19 + 4 unequal charges on the sphere S² with the long-range repulsion −r

23 classical particles lie on the unit sphere in ℝ³: 19 of kind A with charge q = 1 and 4 of kind B with charge q = 10. A pair at chord distance r has the energy qq′ times −r. Enclose the lowest total energy E₀.

Bounds are rounded outwards (lower ones down, upper ones up). Unless stated otherwise, gaps come from the printed bounds.

With t = x·y = 1 − r²/2, two unit charges have f(t) = −(2 − 2t)^(1/2). The zonal polynomials of S² are P₁ = t, P₂ = (3t² − 1)/2, P₃ = (5t³ − 3t)/2, P₄ = (35t⁴ − 30t² + 3)/8, … By the addition theorem, Σ_ij z_i z_j P_k(t_ij) ≥ 0 for any weights z.

First take z = q. Then any h = Σ c_k P_k ≤ f with c₁, c₂, … ≥ 0 gives E₀ ≥ [3481c₀ − 419h(1)]/2, as Σq = 59 and Σq² = 419. That is the Delsarte–Yudin problem for M = 3481/419 ≈ 8.308 equal particles. If their low multipoles vanished, a particle's partners would have Σ t^j = M⟨t^j⟩ − 1, with the uniform average ⟨t^j⟩, that is −1, 1.7693, −1, 0.6616, … The best h of degree m touches f at the nodes t of their Gauss or Radau rule, with weights w, and proves 209.5 Σ w f. The table uses the unrounded t and w.
m | t (w) | f(t) | lower bound
1 | −0.137 (7.31) | −1.508 | −2308.6
2 | −1 (1.69), 0.122 (5.62) | −2.000, −1.325 | −2267.2
3 | −0.714 (2.93), 0.250 (4.38) | −1.852, −1.225 | −2260.2

A single h touches f at the same t for all pairs, whatever their charges. Instead give pairs of the kinds a and b their own h_ab = c_ab + Σ G_k[a, b] P_k ≤ f. If the matrices G_k are positive semidefinite, each multipole term T_k = ½ Σ_ij q_i q_j G_k[a_i, a_j] P_k(t_ij) is nonnegative, and E is a constant plus Σ_pairs qq′(f − h_ab) + Σ T_k. A certificate of degree 4, checked in interval arithmetic, is
h_AA = −1.34292 + 0.7893 P₁ + 0.1741 P₂ + 0.0737 P₃ + 0.0318 P₄
h_AB = −1.35179 + 0.7527 P₁ + 0.1285 P₂ + 0.0275 P₃ + 0.0019 P₄
h_BB = −1.36703 + 0.7178 P₁ + 0.0949 P₂ + 0.0103 P₃ + 0.0002 P₄
The G_k pass an exact positivity test, with determinants 2.3×10⁻⁶, 9.8×10⁻⁶, 2.9×10⁻⁶, 2.8×10⁻⁶. The constant is qq′c_ab for each pair, less ½q² Σ_k G_k[a, a] for each particle:
E₀ ≥ 171 × (−1.34292) + 760 × (−1.35179) + 600 × (−1.36703) − 9.5 × 1.0689 − 200 × 0.8232 = −2252.01227.

Semidefinite programs give the best certificates. The middle columns are the dual optimum's nearest shell with at least 0.05 partners, as t (partners), and are uncertified.
degree | A around A | A around B | B around B | lower bound | seconds
1 | 0.098 (18) | −0.075 (19) | −0.281 (3) | −2304.8 | 0.07
2 | 0.461 (16.09) | 0.195 (13.17) | −0.137 (2.72) | −2262.6 | 0.1
4 | 0.774 (9.78) | 0.266 (11.07) | −0.086 (2.52) | −2251.94 | 0.2
6 | 0.846 (7.39) | 0.343 (7.53) | −0.05 (2.52) | −2249.999 | 0.3
8 | 0.881 (5.59) | 0.356 (6.88) | −0.045 (2.53) | −2249.631 | 0.4
13 | 0.905 (4.1) | 0.373 (5.96) | −0.038 (2.53) | −2249.478 | 0.6
22 | 0.905 (4.09) | 0.374 (5.89) | −0.038 (2.53) | −2249.477 | 1.2

The best of 800 numerical descents (point group C1) has its nearest pairs in these ranges (up to four in a row).
pairs | t (partners) | energy of all such pairs
A around A | 0.93 to −0.39 (16), −0.45 to −0.78 (1.79), −0.86 to −0.88 (0.21) | −177.574
A around B | 0.46 to 0.4 (4.75), 0.14 to −0.07 (4.5), −0.27 to −0.4 (4.25), −0.55 to −0.57 (0.5) | −1149.688
B around B | −0.02 to −0.05 (2.5), −0.99 (0.5) | −922.020
So −2249.477 ≤ E₀ ≤ −2249.282. Relative to the correlation energy (the 207.9 saved over random positions), the gap is 5.3% with a single h of degree 3, and with matrices 27% at degree 1, 6.4% at 2, 1.3% at 4, 0.34% at 6, 0.17% at 8, 0.094% at 13 and 0.094% at 22.

From unrounded values, the last gap comes from T₅ (20%), T₆ (16%), f − h on AB pairs (13%), T₇ (12%) and other terms, each no larger (39% in all). In the degree-22 certificate, the top eigenvectors of G₁, G₂, …, times the charges, weight a B 9.45, 7.04, 3.07, −0.35, −1.98, −1.72 times as much as an A, against the charge ratio 10.